Second-order bounds on the dipole moment μ_y of 2-aminopurine

2-Aminopurine, C₅H₅N₅, has the SMILES Nc1ncc2nc[nH]c2n1, whose order numbers its heavy atoms. It is held planar, with these (y, z) in Å: N1 (−0.47, 2.94), C2 (−0.07, 1.64), N3 (1.28, 1.44), C4 (1.72, 0.18), C5 (0.82, −0.89), N6 (0.97, −2.27), C7 (−0.26, −2.72), N8 (−1.22, −1.73), C9 (−0.54, −0.53), N10 (−1.04, 0.70), H on N1 (−1.45, 3.16), H on N1 (0.23, 3.67). The other hydrogens lie on the outer bisectors, with C–H = 1.09 Å and N–H = 1.01 Å. Ĥ is the Coulomb Hamiltonian of 8 of its 12 valence π electrons (62 electrons in all are frozen) in 8 orbitals: π₃² π₄² π₅² π₆² of Hartree–Fock (RHF) in 6-31G, and the 4 virtual π combinations closest to the STO-3G space. Its rounded integrals define a finite-basis problem, not the continuum one. Energies are in Eh, with totals counted from E(RHF) = −464.288 Eh. The Fock levels are π₃ −0.472 (22% on C4), π₄ −0.438 (43% on N1), π₅ −0.387 (27% on N8), π₆ −0.304 (21% on C5), π₇ 0.164 (38% on C4), π₈ 0.217 (28% on C9), π₉ 0.280 (31% on C7) and π₁₀ 0.422 (23% on C5). Percentages are uncertified weights of orbitals on atoms and, below, of vectors in excitations i → a of the RHF determinant (only the largest are listed).

ψ is the lowest of 1764 ¹A′ states (in Cs), and A is the dipole moment μ_y, Σqy over all charges q, about the centre of nuclear charge (in D). Operators are projected on these states. Enclose ⟨A⟩ in ψ with a width quadratic in the error of the trial states φ: configuration interaction truncated by excitation rank. A sharp floor under the second level may be used. Bounds are rounded outwards. Widths are taken from the printed bounds; other table entries, intermediate steps and diagnostics use unrounded values.

As exceptions, shares of the width and ratios quoted in the text come from the printed numbers. The bound s on the sine of φ's angle to ψ is rounded up.

The one-electron matrix of A has the rounded eigenvalues −7.55, −4.37, −3.55, −2.05, 1.76, 2.26, 4.31, 4.63, and the frozen electrons add −1.87. Filling the unrounded ones from either end with 4 pairs gives A₋ = −37 ≤ A ≤ A₊ = 24.1. The second ¹A′ level (53% π₆ → π₇), rounded down, is β = 0.179. A verified Cholesky factorization of Ĥ − β plus a rank-one term proves that only ψ lies below it (this step needs the whole matrix, and is not timed below). Let E and a be the means in φ, r = (Ĥ − E)φ, σ = ‖r‖ and f = (A − a)φ. By Temple and Eckart, the sine of φ's angle to ψ is at most s = σ/√(σ² + (β − E)²).

For x ⊥ φ, subtracting [Ĥ, |x⟩⟨φ| − |φ⟩⟨x|] from A leaves ⟨A⟩ unchanged since ψ is an eigenstate (the hypervirial theorem). In φ, the mean becomes a′ = a − 2⟨r, x⟩ and the spread ρ = ‖f − Kx‖, where K is Ĥ − E projected off φ. Splitting ψ along and across φ then puts ⟨A⟩ between a′ ∓ 2sρ + s²(A∓ − a′ ∓ 2σ‖x‖), and solving Kx ≈ f removes the term linear in s.

CISDTQ5 has E = −0.0620 and σ = 0.008982, so s = 0.008982/√(0.008982² + 0.2410²) ≈ 0.0373. It has a = −3.2276, ‖f‖ = 6.403 and ⟨r, f⟩ = 2.76×10⁻⁵. On f, K has mean 0.46024 and root mean square 0.47489, so the best multiple is x = (0.46024/0.47489²) f = 2.04 f, with ρ = 6.403×√(1 − (0.46024/0.47489)²) ≈ 1.58. With x minimizing ρ among m vectors f, Kf, …:
m | ms | ρ | ‖x‖ | a′ | 2sρ | lower | upper
0 | – | 6.40 | 0 | −3.2276 | 0.477 | −3.8 | −2.7
1 | 7 | 1.58 | 13.1 | −3.2277 | 0.118 | −3.40 | −3.07
2 | 13 | 0.778 | 14.3 | −3.2286 | 0.0580 | −3.34 | −3.13
4 | 21 | 0.326 | 14.9 | −3.2275 | 0.0243 | −3.30 | −3.16
8 | 30 | 0.0506 | 15.1 | −3.2278 | 0.00377 | −3.279 | −3.185
16 | 44 | 0.000628 | 15.1 | −3.2278 | 4.68×10⁻⁵ | −3.276 | −3.189

At m = 8 the bounds are −3.2278 − 0.00377 − 0.00139×(33.77 + 0.27) and −3.2278 + 0.00377 + 0.00139×(27.33 + 0.27). The two terms in ρ are then 8.0% of the width, against 87% at m = 0. The last x is 31% π₆ → π₇, 15% π₅ → π₈ and 13% π₆ → π₈, and its largest contributions to a′ − a are −5.7×10⁻⁵ (π₃² π₅² π₆² → π₇ π₈² π₉² π₁₀), −3.8×10⁻⁵ (π₄² π₅² π₆² → π₇² π₈² π₉²) and −3.2×10⁻⁵ (π₄² π₅² π₆² → π₇² π₉² π₁₀²).

Diagonalization gives −3.22788, from which these errors are counted. Each row uses the first m within 15% of its best width, and the last column divides its width by 0.111, the distance from RHF's −3.117 to the uncertified true −3.228 (A₋ or A₊ marks a bound no better than that):
φ | dimension | σ | s | error of a | of the last a′ | width at m = 0 | m used | lower | upper | relative width
RHF | 1 | 0.231 | 0.791 | 0.11 | 0.059 | 61 | 1 | −34 | 24 | 520
CISD | 153 | 0.0740 | 0.298 | −0.0032 | 0.0058 | 15 | 4 | −6.7 | −0.3 | 58
CISDT | 569 | 0.0641 | 0.260 | 0.0081 | 0.0031 | 12 | 4 | −5.9 | −1.0 | 44
CISDTQ | 1195 | 0.0128 | 0.0532 | −0.00051 | 0.00013 | 1.7 | 8 | −3.34 | −3.14 | 1.8
CISDTQ5 | 1611 | 0.00898 | 0.0373 | 0.00030 | 4.3×10⁻⁵ | 1.1 | 8 | −3.279 | −3.185 | 0.85
CISDTQ56 | 1747 | 0.000745 | 0.00309 | −1.6×10⁻⁶ | 3.7×10⁻⁷ | 0.080 | 16 | −3.22821 | −3.22762 | 0.0053

From CISD to CISDTQ56, s falls 96-fold, the plain width 190-fold and the corrected one 11000-fold. The RHF value, −3.116505, is first excluded by CISDTQ, and CISDTQ56 proves that correlation in this space lowers ⟨A⟩ by 0.11111 to 0.11171 D. ⟨A⟩ is negative, as CISD is the first to prove. Of the uncertified shift, −0.111, changes of occupation (chiefly π₅ −0.045, π₆ −0.055, π₇ +0.060, π₈ +0.040 and π₉ +0.039) supply −0.118. The other 0.007 is off-diagonal, A_pq times the density matrix, with its largest terms from π₅–π₈ (2×2.43×0.0194 ≈ 0.094), π₅–π₇ (2×1.76×(−0.0236) ≈ −0.083) and π₃–π₇ (2×1.45×(−0.0249) ≈ −0.072).